Three lower bounds compared for a quadratic-plus-quartic potential in two dimensions

(a) A particle in two dimensions has H = −∇² + V with V = r⁴/2 + r²/4 (ħ²/2m = 1). E₀ is its lowest energy. Bound E₀ by a solvable potential, by a factorization and by Temple's inequality.
(b) E₀ is its lowest energy with angular momentum ℓ = 2. The rest is as in (a).

Bounds are rounded outwards (lower ones down, upper ones up), and energy variances are rounded up. Gaps, percentages and ratios of misses come from the rounded numbers as printed.

(a) The ground state has no node, so work among radial states. Here ∇²ψ = ψ″ + ψ′/r, with weight r.

The harmonic potential V₀ = r² has levels eₙ = 4n + 2. Since
  V − V₀ + 9/32 = r⁴/2 − 3r²/4 + 9/32 = (1/2)(r² − 3/4)² ≥ 0
min–max gives E₀ ≥ 2 − 9/32 = 55/32.

For real W(r), integrating ‖ψ′ + Wψ‖² by parts gives H = A†A + U, with A = d/dr + W and U = V + div W − W², where div W = W′ + W/r (it is enough to treat ψ that vanish near r = 0). As A†A ≥ 0, E₀ ≥ inf U, and a number lies under U if the difference can be written with no negative term. With W = kr² + br + a, U = (1/2 − k²)r⁴ − 2bkr³ + (−2ak − b² + 1/4)r² + (3k − 2ab)r + 2b − a² + a/r, and inf U is largest near a = 0.0761, b = 0.743 and k = 0.396. For W = 2r²/5 + 18r/25 + 9/100,
  div W = 6r/5 + 36/25 + 9/(100r) and W² = 4r⁴/25 + 72r³/125 + 369r²/625 + 81r/625 + 81/10000
  U = 17r⁴/50 − 72r³/125 − 851r²/2500 + 669r/625 + 14319/10000 + 9/(100r)
  r(U − 2001/1000) = 17r⁵/50 − 72r⁴/125 − 851r³/2500 + 669r²/625 − 5691r/10000 + 9/100 = (r − 3/8)²[(17/50)r(r − 6/5)² + (99/200)(r − 312/275)² + 488/171875] + 371r³/80000 + 109r²/320000 ≥ 0
so E₀ ≥ 2001/1000 = 2.001.

Let E₁ be the next level in this sector. The harmonic potential V₀ = 9r²/4 has levels eₙ = (3/2)(4n + 2). Since
  V − V₀ + 2 = r⁴/2 − 2r² + 2 = (1/2)(r² − 2)² ≥ 0
min–max gives E₁ ≥ 9 − 2 = 7. If E₁ ≥ ρ, then (H − E₀)(H − ρ) ≥ 0, so a state of mean energy η < ρ and variance σ² gives Temple's bounds η − σ²/(ρ − η) ≤ E₀ ≤ η.

For ψ = (1 + 7r²/12)φ with φ = e^(−r²), (H − 2)ψ = (7r⁶/24 − 27r⁴/16 + 25r²/12 − 1/3)φ. Averaging over the normalized φ², ⟨rⁿ⁺²⟩/⟨rⁿ⟩ = (n + 2)/4, so ⟨r²⟩ = 1/2, ⟨r⁴⟩ = 1/2, ⟨r⁶⟩ = 3/4, ⟨r⁸⟩ = 3/2, ⟨r¹⁰⟩ = 15/4 and ⟨r¹²⟩ = 45/4. Then
  ‖ψ‖² = ⟨49r⁴/144 + 7r²/6 + 1⟩ = 49/288 + 7/12 + 1 = 505/288
  (ψ, (H − 2)ψ) = ⟨49r⁸/288 − 133r⁶/192 − 17r⁴/36 + 17r²/9 − 1/3⟩ = 49/192 − 133/256 − 17/72 + 17/18 − 1/3 = 85/768
  ‖(H − 2)ψ‖² = ⟨49r¹²/576 − 63r¹⁰/64 + 9361r⁸/2304 − 2081r⁶/288 + 787r⁴/144 − 25r²/18 + 1/9⟩ = 245/256 − 945/256 + 9361/1536 − 2081/384 + 787/288 − 25/36 + 1/9 = 415/4608
so η = 2 + (85/768)/(505/288) = 1667/808 and σ² = (415/4608)/(505/288) − (51/808)² < 0.0474. Thus E₀ ≥ 1667/808 − 0.0474/(7 − 1667/808) > 2.0535.

So 2.0535 ≤ E₀ ≤ 2.0632, a gap of 0.47% of the zero-point energy. Numerically (uncertified) E₀ ≈ 2.06039. On the same scale the lower bounds 1.7187, 2.0010 and 2.0535 miss it by 17%, 2.9% and 0.33%, and the upper by 0.14%. Here Temple's inequality comes 0.05939/0.00689 ≈ 8.6 times closer than the factorization.

(b) Writing ψ = r²e^(2iθ)f(r) makes f a radial function in 6 dimensions, with ∇²f = f″ + 5f′/r and weight r⁵.

The harmonic potential V₀ = 9r²/4 has levels eₙ = (3/2)(4n + 6). Since
  V − V₀ + 2 = r⁴/2 − 2r² + 2 = (1/2)(r² − 2)² ≥ 0
min–max gives E₀ ≥ 9 − 2 = 7.

For real W(r), integrating ‖f′ + Wf‖² by parts gives H = A†A + U, with A = d/dr + W and U = V + div W − W², where div W = W′ + 5W/r (it is enough to treat f that vanish near r = 0). With W = br² + a, U = (1/2 − b²)r⁴ + (1/4 − 2ab)r² + 7br − a² + 5a/r, and inf U is largest near a = 0.837 and b = 0.701. For W = 7r²/10 + 5/6,
  div W = 49r/10 + 25/(6r) and W² = 49r⁴/100 + 7r²/6 + 25/36
  U = r⁴/100 − 11r²/12 + 49r/10 − 25/36 + 25/(6r)
  r(U − 22/3) = r⁵/100 − 11r³/12 + 49r²/10 − 289r/36 + 25/6 = (r − 5/4)²[(1/100)r(r − 5)² + (1/8)(r − 9/2)² + 7r/1800 + 13/96] + 19r³/14400 + 19r²/1152 ≥ 0
so E₀ ≥ 22/3 > 7.333.

The harmonic potential V₀ = 25r²/9 has levels eₙ = (5/3)(4n + 6). Since
  V − V₀ + 13/4 = r⁴/2 − 91r²/36 + 13/4 = (1/2)(r² − 91/36)² + 143/2592 ≥ 0
min–max gives E₁ ≥ 50/3 − 13/4 = 161/12 > 40/3.

For f = φ = e^(−5r²/6), (H − 10)f = (r⁴/2 − 91r²/36)φ. Averaging over the normalized φ², ⟨rⁿ⁺²⟩/⟨rⁿ⟩ = 3(n + 6)/10, so ⟨r²⟩ = 9/5, ⟨r⁴⟩ = 108/25, ⟨r⁶⟩ = 324/25 and ⟨r⁸⟩ = 5832/125. Then
  (f, (H − 10)f) = ⟨r⁴/2 − 91r²/36⟩ = 54/25 − 91/20 = −239/100
  ‖(H − 10)f‖² = ⟨r⁸/4 − 91r⁶/36 + 8281r⁴/1296⟩ = 1458/125 − 819/25 + 8281/300 = 9761/1500
so η = 10 − 239/100 = 761/100 and σ² = 9761/1500 − (239/100)² < 0.796. Thus E₀ ≥ 761/100 − 0.796/(40/3 − 761/100) > 7.470.

So 7.470 ≤ E₀ ≤ 7.610, a gap of 1.9% of the height above the bottom of the well. Numerically (uncertified) E₀ ≈ 7.5588. On the same scale the lower bounds 7.000, 7.333 and 7.470 miss it by 7.4%, 3.0% and 1.2%, and the upper by 0.68%. Here Temple's inequality comes 0.2258/0.0888 ≈ 2.5 times closer than the factorization.